Grand potential of free fermions on the close-packed triangular bilayer with two types of bond at T = 1

The infinite close-packed triangular bilayer has sites A and B in each cell (r₁,r₂). With a bare letter meaning cell 0, the bonds of type 1 are the translates of A–A(1,0), A–A(0,1), A–A(1,−1), A–B, A–B(−1,0), B–B(1,0), B–B(0,1) and B–B(1,−1); those of type 2 are the translates of A–B(0,−1). Spinless fermions hop with the one-particle matrix h, whose elements are −2 on type 1 and −1 on type 2, with site energies 1 on A and −1 on B measured from the chemical potential. With Boltzmann's constant 1, bound W = −T ln 2 − Ω, where Ω is the grand potential per site.

Bounds are rounded outwards (lower ones down, upper ones up), and the gaps between them come from the printed numbers.

Over h's eigenvalues ε, Ω = ⟨ε⟩/2 − T⟨ln 2cosh(ε/2T)⟩. So W is the mean of g(x) = ln cosh((1/2)√x) over the spectrum of x = h². As a sum of T ln(1 + x/ν²) over Matsubara frequencies ν, g has derivatives of alternating sign. The largest absolute row sum of h is 18, so x ≤ 324.

Summing the squares in a row of hᵏ gives the diagonal of h²ᵏ.
At A, h²: 8×2² + 2×1² = 34; h⁴: 34² + 2×16² + 4×12² + 12×8² + 4×6² + 8×4² = 3284; h⁶: 2×246² + 4×190² + 186² + 2×176² + 3×128² + 2×112² + 110² + 2×104² + 2×98² + 2×72² + 8×60² + 10×48² + 17×24² + 2×12² + 6×8² = 561832.
At B, h²: 8×2² + 2×1² = 34; h⁴: 34² + 4×16² + 4×14² + 4×12² + 10×8² + 8×4² = 4308.

For k = 0, 1, …, the moments mₖ = ⟨xᵏ⟩ begin 1, 34, 3796, 693352, 151439824, 35641027744, 8737356667456. The means of (324 − x)xᵏ begin 290, 7220, 536552, 73206224, 13425475232, 2810336321600.

A Gauss, Radau or Lobatto rule replaces the spectrum by a few weighted nodes with the same moments up to order K, fixing none, one or both ends of x's range as nodes. The others are the roots of a polynomial that is orthogonal under the weight which vanishes at those ends. The rule integrates a Hermite interpolant of g, whose remainder has one sign, so rules with a node at 0 give lower bounds and the others upper bounds.
K = 1: Lobatto gives (145/162) g(0) + (17/162) g(324), so W ≥ 0.871.
   Gauss gives g(34), so W ≤ 2.226.
K = 2: Radau gives (660/949) g(0) + (289/949) g(1898/17), so W ≥ 1.397.
   Radau gives 0.96956 g(722/29) + (132/4337) g(324) ≈ 1.7534 + 0.2528, so W ≤ 2.007.
K = 3: Lobatto gives 0.5952 g(0) + 0.3891 g(74.31) + 0.01569 g(324) ≈ 0 + 1.4075 + 0.1303, so W ≥ 1.537.
   Gauss, from the roots of 55x² − 11756x + 190924, gives 0.90864 g(17.708) + 0.091361 g(196.04) ≈ 1.2954 + 0.5763, so W ≤ 1.872.
K = 4: Radau, from the roots of 47731x² − 13109322x + 490253000, gives 0.46042 g(0) + 0.48615 g(44.66) + 0.053434 g(230.0) ≈ 0 + 1.288 + 0.368, so W ≥ 1.656.
   Radau, from the roots of x² − 167.74x + 2325.9, gives 0.87328 g(15.253) + 0.1188 g(152.5) + 0.007909 g(324) ≈ 1.1174 + 0.6512 + 0.0657, so W ≤ 1.835.

Gaps are relative to the last row's midpoint, W ≈ 1.74, and some odd K are skipped.
K | W ≥ | W ≤ | gap/W
5 | 1.684 | 1.792 | 6.2%
6 | 1.709 | 1.776 | 3.9%
7 | 1.717 | 1.758 | 2.4%
8 | 1.727 | 1.753 | 1.5%
10 | 1.735 | 1.746 | 0.63%
12 | 1.7378 | 1.7421 | 0.25%
14 | 1.7389 | 1.7407 | 0.10%
16 | 1.73941 | 1.74017 | 0.044%
18 | 1.73961 | 1.73995 | 0.020%
20 | 1.73969 | 1.73984 | 0.0086%
These rules and 20 exact moments took 0.2 s. The high-temperature series begins with about 4.2500 − 19.771 + 240.75 − 3990.7 ≈ −3765, with growing terms. At K = 8, knowing only x ≤ 648 gives W ≤ 1.756, and having no ceiling W ≤ 1.758, which multiply the gap by 1.1 and 1.2.

The derivatives of ½√x tanh(√x/2T) and of √x alternate too. At K = 20, the first gives the energy −2.2363 ≤ ⟨H − μN⟩ ≤ −2.2350 per site, hence for the entropy s = (⟨H − μN⟩ − Ω)/T, 0.1965 ≤ s ≤ 0.1980. The second gives −2.349 ≤ Ω ≤ −2.307 at T = 0.